Moment hierarchy for the mixed-spin (2, 1) Heisenberg model on the bond-decorated honeycomb lattice

Spins 2 (A sites) and 1 (B sites) sit on the infinite honeycomb lattice with an extra site on every bond. Its 2D cell has five sites (A1, A2, B1 to B3), and B2(−1,0) is B2 shifted by (−1,0) cells. Each cell's six bonds are equivalent, with J = 1: A1–B1, A1–B2(−1,0), A1–B3(0,−1), A2–B1, A2–B2, A2–B3.
H = Σ J Sᵢ·Sⱼ counts each bond once, with ħ = 1. Bound the ground-state energy per site, e.

Bounds and proved ranges are rounded outwards (lower ends down, upper ends up). Gaps and percentages come from the printed numbers.

Let c be the mean of ⟨S·S⟩ over the bonds. Then e = 1.2 c. Squares give a first bound. Their four-spin terms cancel by S×S = iS, and an unbonded pair is given its extreme S·S.
Let S be B1's spin, and L the sum over A1, A2. For U = −5S − L + iS×L and V = 5 + S·L,
  0 ≤ U†·U + V² = 75 + 27S·L + 3L².
On average S·L = 2c and L² ≤ 20, so 54c ≥ −135.
Multiplying by 1/45 gives e ≥ −3.0000.

Any state bounds e from above. These repeat a unit along the given cell vectors, perhaps with commuting or disjoint gates on top, so that interval arithmetic can evaluate them on the infinite lattice.
optimized unit | repeated by | e ≤
five unentangled spins | (1,0) (0,1) | −2.4 + 10⁻⁶
five spins with 6 commuting gates exp(−iθSᶻSᶻ), one a bond, in local axes | (1,0) (0,1) | −2.7662
one 8-site and one 7-site cluster | (1,1) (1,−2) | −2.7120
one 8-site and one 7-site cluster joined by five 2-site gates | (1,1) (1,−2) | −2.8510

The matrix ⟨P†Q⟩ over any list of operators is positive semidefinite in every state. A ground state averaged over symmetries keeps its energy, so entries can be equated under translations and 12 point operations, and many vanish or coincide by spin symmetries and time reversal. Optimizing over the remaining entries, or moments, is a semidefinite program, whose dual certificate is verified in interval arithmetic. Lists are centred on A1 and B1, with 1 included, and reach is the sum of an operator's sites' distances from the centre, in bonds. For example, with A1, B1, B2(−1,0) as sites 0 to 2, the matrix's real part, summed over components, includes
P \ Q | S₀ | S₁ | S₂ | iS₀×S₁ | iS₀×S₂
S₀ | 6 | c | c | −c | −c
S₁ | c | 2 | ⟨S₁·S₂⟩ | c | 0
S₂ | c | ⟨S₁·S₂⟩ | 2 | 0 | c
iS₀×S₁ | −c | c | 0 | 12 − c − ⟨(S₀·S₁)²⟩ | 6⟨S₁·S₂⟩ − Re⟨(S₀·S₁)(S₀·S₂)⟩
iS₀×S₂ | −c | 0 | c | 6⟨S₁·S₂⟩ − Re⟨(S₀·S₁)(S₀·S₂)⟩ | 12 − c − ⟨(S₀·S₂)²⟩

rung | operators added (how many at each centre) | moments | e ≥ | relative gap to −2.8510 | seconds
1 | Sᵢ to reach 1 (4+3) | 3 | −4.1570 | 46% | <0.1
2 | Sᵢ to reach 8 (67+69) | 77 | −4.1570 | 46% | <0.1
3 | Sᵢ·Sⱼ on bonds to reach 15 (72+72) | 167 | −4.1570 | 46% | 0.2
4 | Sᵢ×Sⱼ on bonds to reach 15 (72+72) | 341 | −2.9419 | 3.2% | 0.7
5 | rank-2 SᵢSⱼ on bonds to reach 15 (72+72) | 341 | −2.9419 | 3.2% | 1
6 | products of spins two steps apart to reach 8 (99+93) | 852 | −2.9108 | 2.1% | 2
7 | three-spin products to reach 8 (60+44) | 1260 | −2.8899 | 1.4% | 4
8 | products of spins two steps apart to reach 14 (288+273); three-spin products to reach 21 (372+364) | 3954 | −2.8892 | 1.3% | 58
Rank 2 is the symmetric traceless part of the tensor product, and pairs two steps apart get all three products. Three-spin products live on connected triples, as Sᵢ(Sⱼ·Sₖ) and Sᵢ·(Sⱼ×Sₖ). The levels of a bond require c ≥ −3, but rungs 1, 2 and 3 have −3.464, −3.464 and −3.464. Rung 4 has −2.452. Here and below, a list inherits the bound of any list that it contains, where that is higher than its own solve gave.

Starting from rung 7's −2.8899, each group of operators is either dropped or extended by one shell, and the extensions' gains were used to choose rung 8:
operators | e ≥ if dropped | next reach (how many) | moments | e ≥ if extended
Sᵢ | −2.9447 | not run | – | –
Sᵢ·Sⱼ on bonds | −2.9014 | not run | – | –
Sᵢ×Sⱼ on bonds | −2.9533 | not run | – | –
rank-2 SᵢSⱼ on bonds | −2.8899 | not run | – | –
products of spins two steps apart | −2.9002 | 10 (162+147) | 1424 | −2.8897
three-spin products | −2.9108 | 9 (84+76) | 1494 | −2.8896
Dropping Sᵢ×Sⱼ on bonds costs most, 0.0634 or 163% of that rung's gap.

Rung 8 raises the −3.0000 worked out above to −2.8892, with a separate certificate that isn't printed. So −2.8892 ≤ e ≤ −2.8510, which is 0.4510 to 0.4892 below the unentangled state's −2.4. Quantum Monte Carlo on 980 sites at temperature 1/20 gives an uncertified −2.8670 ± 0.0005, 58% of the way from the lower bound to the upper. Minimizing and maximizing a mean under rung 7 and e ≤ −2.8510 bounds it too.
symmetry-averaged mean | rung 8, uncertified | proved range
S·S on A1–A2 (2 steps) | 3.458 | 3.009 to 3.764
S·S on A1–B2 (3 steps) | −1.551 | −1.848 to −1.170
S·S on A1–A1(1,0) (4 steps) | 3.116 | 2.063 to 3.654 (valid, but the solve stopped short)